Boundary terms in a cluster bound for the ionic Hubbard model on the diamond chain at n = 1/3

Spin-½ electrons move on an infinite one-dimensional lattice with sites A, B and C in each cell. Each cell's bonds, with the far end's cell offset in brackets, are A–B, A–C, B–A(1), C–A(1). Coordination numbers are 4 for A, and 2 for B and C.

  H = −Σ_bonds t T_ij + Σ_sites [U d_i + ε n_i],

with T_ij = Σ_σ (c†_iσ c_jσ + h.c.), n_i = n_i↑ + n_i↓ and d_i = n_i↑ n_i↓. Here t = 1 and U = 4; ε = 1 on A; ε = −1 on B and C. There are n = 1/3 electrons per site, or 1 per cell, and e is the ground-state energy per site.

Take the cluster A0 B0 C0 A1 B1 C1, with sites numbered 1 to 6 in that order. Sites are named by position, so B1 is site B of cell 1. Which equalities between the means of equivalent operators raise its lower bound on e most, starting from equal weights?

Bounds are rounded outwards (lower ones down, upper ones up). Gaps and percentages come from the printed numbers.

Averaging a ground state over the lattice's symmetries keeps its energy and gives equivalent terms equal means. The equivalent sites are B ~ C. So if a cluster operator h has the same total coefficient, for each type of term, as one cell of H − μ Σ n_i, then 3e − μ = ⟨h⟩, which is at least the lowest level λ of h over all sectors of particle number and Sᶻ. Each bound has its own best μ, and a cluster's means refer to a mixture of the lowest states of h with the right density. The cluster has the bonds 12 13 24 34 45 46. Equal weights give
  h = −(2/3)(T_12 + T_13 + T_24 + T_34 + T_45 + T_46) + 2(d_1 + d_2 + d_3 + d_4 + d_5 + d_6) + 0.5(n_1 + n_4) − 0.5(n_2 + n_3 + n_5 + n_6) − μ[0.5(n_1 + n_2 + n_3 + n_4 + n_5 + n_6)],
and e ≥ −0.9878 at μ ≈ −1.22. The largest sector has 400 states. Some of the means that should agree are (uncertified)
  d_1 0.004, d_4 0.032;
  n_1 0.197, n_4 0.454;
  n_2 0.450, n_5 0.224;
  T_12 0.581, T_24 0.865, T_45 0.626.

Upper bounds come from trial states. Uncorrelated sites, filled at random so as to minimize just the on-site terms, have energy −1/3. A Hartree–Fock state in a doubled cell (local spins up to 0.10, hardly any net spin) gives e ≤ −0.8060. Matrix-product states of bond dimension 16, 40 and 100 give e ≤ −0.8467, −0.8493 and −0.8497. A gap is the distance from a lower bound to −0.8497, relative to the energy −1/3 + 0.8497 ≈ 0.5164 gained over the uncorrelated sites.

If operators F and G are equivalent in the lattice, a multiple of F − G may be added to h, and the best one forces ⟨F⟩ = ⟨G⟩. Below, operators are averaged over the permutations generated by (2 3)(5 6). We write X_ij = Σ_σ (c†_iσ c_jσ + h.c.) n_i,−σ, Y_ij = Σ_σ (c†_iσ c_jσ + h.c.)(n_i,−σ − n_j,−σ)² and R_kij = c†_k↑ c†_k↓ (c_i↓ c_j↑ + c_j↓ c_i↑) + h.c. For the five types of operator whose means disagree most, among simple ones on up to three orbitals, imposing just the most violated relation gives
  T_23 − T_56, with mean 0.394: e ≥ −0.9723;
  T_24 − T_12, with mean 0.284: e ≥ −0.9685;
  n_4 − n_1, with mean 0.257: e ≥ −0.9668;
  Y_23 − Y_56, with mean 0.227: e ≥ −0.9737;
  n_2 − n_5, with mean 0.226: e ≥ −0.9719.
Each step below makes such trials and keeps the best, reoptimizing all coefficients. An arrow is a translation, and ~ another symmetry.
step | F | G | their sites | ⟨F⟩, ⟨G⟩ before | both after | lower bound | its rise as a share of the starting gap
1 | n_4 | n_1 | A1 → A0 | 0.454, 0.197 | 0.332 | −0.9668 | 15%
2 | n_2 T_34 | n_5 T_46 | B0 C0 A1 ~ B1 A1 C1 | 0.243, 0.036 | 0.126 | −0.9391 | 20%
3 | R_213 | R_546 | B0 A0 C0 → B1 A1 C1 | 0.087, 0.038 | 0.059 | −0.9343 | 3.5%
4 | X_45 | X_12 | A1 B1 → A0 B0 | 0.083, 0.066 | 0.079 | −0.9336 | 0.5%
5 | n_4 T_56 | n_4 T_23 | A1 B1 C1 ~ A1 B0 C0 | 0.116, 0.112 | 0.114 | −0.9335 | 0.1%

Steps 2, 3, 4 and 5 bring in operators that h did not contain. Rounded to three decimals, the final certificate, at μ = −1.709, adds to h
  0.625(n_4 − n_1) + 0.663(n_2 T_34 − n_5 T_46) + 0.659(R_213 − R_546) + 0.247(X_45 − X_12) + 0.06(n_4 T_56 − n_4 T_23).
With 0, 1, 2, … electrons the lowest levels are about 0.00, −0.73, −1.091, −1.086, −0.99, −0.12, 0.81, 2.42, 4.28, 7.39, 11.07, 15.16, 20.25. The proved minimum gives e ≥ [−1.0915 − 1.709]/3 = −0.9335.

Optimizing the weights of H's terms imposes 6 relations and gives −0.9335. Whole families, with S_i the spin at i, P_ij = c†_i↑ c†_i↓ c_j↓ c_j↑ + h.c. and S_ij = ½ c†_i σ c_j + h.c. (σ being the Pauli matrices), add next to nothing to that. The trials were of T_ij, n_i n_j, S_i·S_j, P_ij, X_ij, Y_ij, n_k T_ij, S_k·S_ij, R_kij, d_k T_ij, n_i d_j, d_i d_j, n_k n_i n_j, n_k S_i·S_j and d_k S_i·S_j, alone and in combination.

The gap 0.0838 of the best bound splits among the terms of H by the difference of their uncertified means:
term | coefficient per site | mean in the bound | in the best trial state | part of the gap
d_i on A | 4/3 | 0.0136 | 0.0115 | −0.003
n_i on A | 1/3 | 0.3183 | 0.2994 | −0.006
d_i on B and C | 8/3 | 0.0079 | 0.0070 | −0.002
n_i on B and C | −2/3 | 0.3409 | 0.3503 | −0.006
T_ij | −4/3 | 0.6386 | 0.5626 | 0.101

Result: −0.9335 ≤ e ≤ −0.8497, a gap of 16%. The lower bound comes from step 5, as worked above. The best mean-field energy found, −0.8060, is too high by 0.0437 to 0.1275.